Three spinless fermions on a ring with a barrier

Three spinless fermions (ħ = m = 1) move in the continuum on a ring of circumference 12, with −6 ≤ x ≤ 6, in the potential v(x) = 0.5χ[−0.25, 0.25], where χ is 1 on its interval and 0 elsewhere. They have the Rydberg-dressed repulsion w(r) = 1/[1 + (r/2)⁶] along the chord r = (12/π)|sin(πΔx/12)|. E is the lowest level without flux. What does a flux Φ of half a quantum do?

Bounds, including those on w and one-particle levels, are rounded outwards (lower ones down, upper ones up). Tabulated gaps come from the printed numbers.

The lowest one-particle levels are:
Φ | orbital | free wavenumber | energy to first order in v | certified at least
0 | 1 | 0 | 0 + 0.021 | 0.013
0 | 2, 3 | ±(1/6)π | 0.137 + 0.021 ± 0.021 | 0.137, 0.175
0 | 4, 5 | ±(1/3)π | 0.548 + 0.021 ± 0.020 | 0.549, 0.589
0 | 6, 7 | ±(1/2)π | 1.234 + 0.021 ± 0.019 | 1.235, 1.274
½ | 1, 2 | ±(1/12)π | 0.034 + 0.021 ± 0.021 | 0.034, 0.066
½ | 3, 4 | ±(1/4)π | 0.308 + 0.021 ± 0.020 | 0.308, 0.348
Dropping w gives E ≥ 0.013 + 0.137 + 0.175 = 0.325, and w ≥ w(12/π) ≥ 0.020 for each of three pairs raises that to 0.385.

A preliminary trial state gives E ≤ 0.77. Bazley's inequality w ≥ P[P(w + c)⁻¹P]⁻¹P − c holds for any projection P and shift c > 0. If P keeps the orbital products with energy under the cutoff 0.77 + 3c, all others stay at or above 0.77, and a finite matrix gives the bound. Projected singly, the pairs in the orbitals (1,2,3), even or odd under exchange, would trade means for harmonic means:
pair | number | ⟨w⟩ | 1/⟨1/(w + 0.02)⟩ − 0.02
(1,2) odd | 1 | 0.384 − 0.272 ≈ 0.112 | 0.042
(1,3) odd | 1 | 0.364 − 0.235 ≈ 0.129 | 0.045
(2,3) odd | 1 | 0.340 − 0.062 ≈ 0.278 | 0.096
First order is about 0.325 + 0.112 + 0.129 + 0.278 ≈ 0.844. The cutoff 0.83 keeps five states and gives 0.529. The best trial state's main configurations in the first eight orbitals have these uncertified weights.
orbitals | energy | in that matrix's lowest state | in the best trial state
(1,2,3) | 0.013 + 0.137 + 0.175 = 0.325 | 0.9993 | 0.9383
(1,4,5) | 0.013 + 0.549 + 0.589 = 1.151 | left out | 0.0435
(1,3,4) | 0.013 + 0.175 + 0.549 = 0.737 | 0.0006 | 0.0042
(2,4,6) | 0.137 + 0.549 + 1.235 = 1.921 | left out | 0.0033
(2,5,7) | 0.137 + 0.589 + 1.274 = 2.000 | left out | 0.0027
(3,5,6) | 0.175 + 0.589 + 1.235 = 1.999 | left out | 0.0026
(3,4,7) | 0.175 + 0.549 + 1.274 = 1.998 | left out | 0.0025
all others | – | 0.0001 | 0.0029

Rayleigh–Ritz gives upper bounds, and gaps are relative to w's effect, 0.438.
c | cutoff | states | lower | upper | gap | time
0.02 | 0.83 | 5 | 0.52 | 0.85 | 75% | 40 ms
0.3 | 1.67 | 16 | 0.740 | 0.789 | 11% | 50 ms
0.7 | 2.87 | 43 | 0.7612 | 0.7635 | 0.53% | 80 ms
1.5 | 5.27 | 123 | 0.7622 | 0.7634 | 0.27% | 0.12 s
3 | 9.77 | 345 | 0.762980 | 0.763053 | 0.017% | 0.25 s
7 | 21.77 | 1228 | 0.7630251 | 0.7630314 | 0.0014% | 1.5 s
So 0.7630251 ≤ E ≤ 0.7630314. Even without w, the enclosures of the orbital energies would leave a gap of 4.7×10⁻⁶. The trial state has ⟨Σw⟩ ≈ 0.376 and largest natural occupations 0.989, 0.950, 0.949, 0.050.

The same method encloses the other state.
state | bound without w | main orbitals and weight | lower | upper | minus E
lowest level at Φ = ½ | 0.408 | (1,2,3), 94% | 0.8392602 | 0.8392644 | [0.0762288, 0.0762393]
The flux raises the ground state by between 0.0762288 and 0.0762393.

Other repulsions give:
w | ground state at Φ = 0 | at Φ = ½ | shift
0.1/[1 + (r/2)⁶] | [0.37736, 0.37738] | [0.45970, 0.45971] | [0.08232, 0.08235]
0.25/[1 + (r/2)⁶] | [0.44976, 0.44979] | [0.53083, 0.53085] | [0.08104, 0.08109]
0.5/[1 + (r/2)⁶] | [0.56212, 0.56217] | [0.64131, 0.64135] | [0.07914, 0.07923]
1.5/[1 + (r/2)⁶] | [0.94105, 0.94110] | [1.01516, 1.01522] | [0.07406, 0.07417]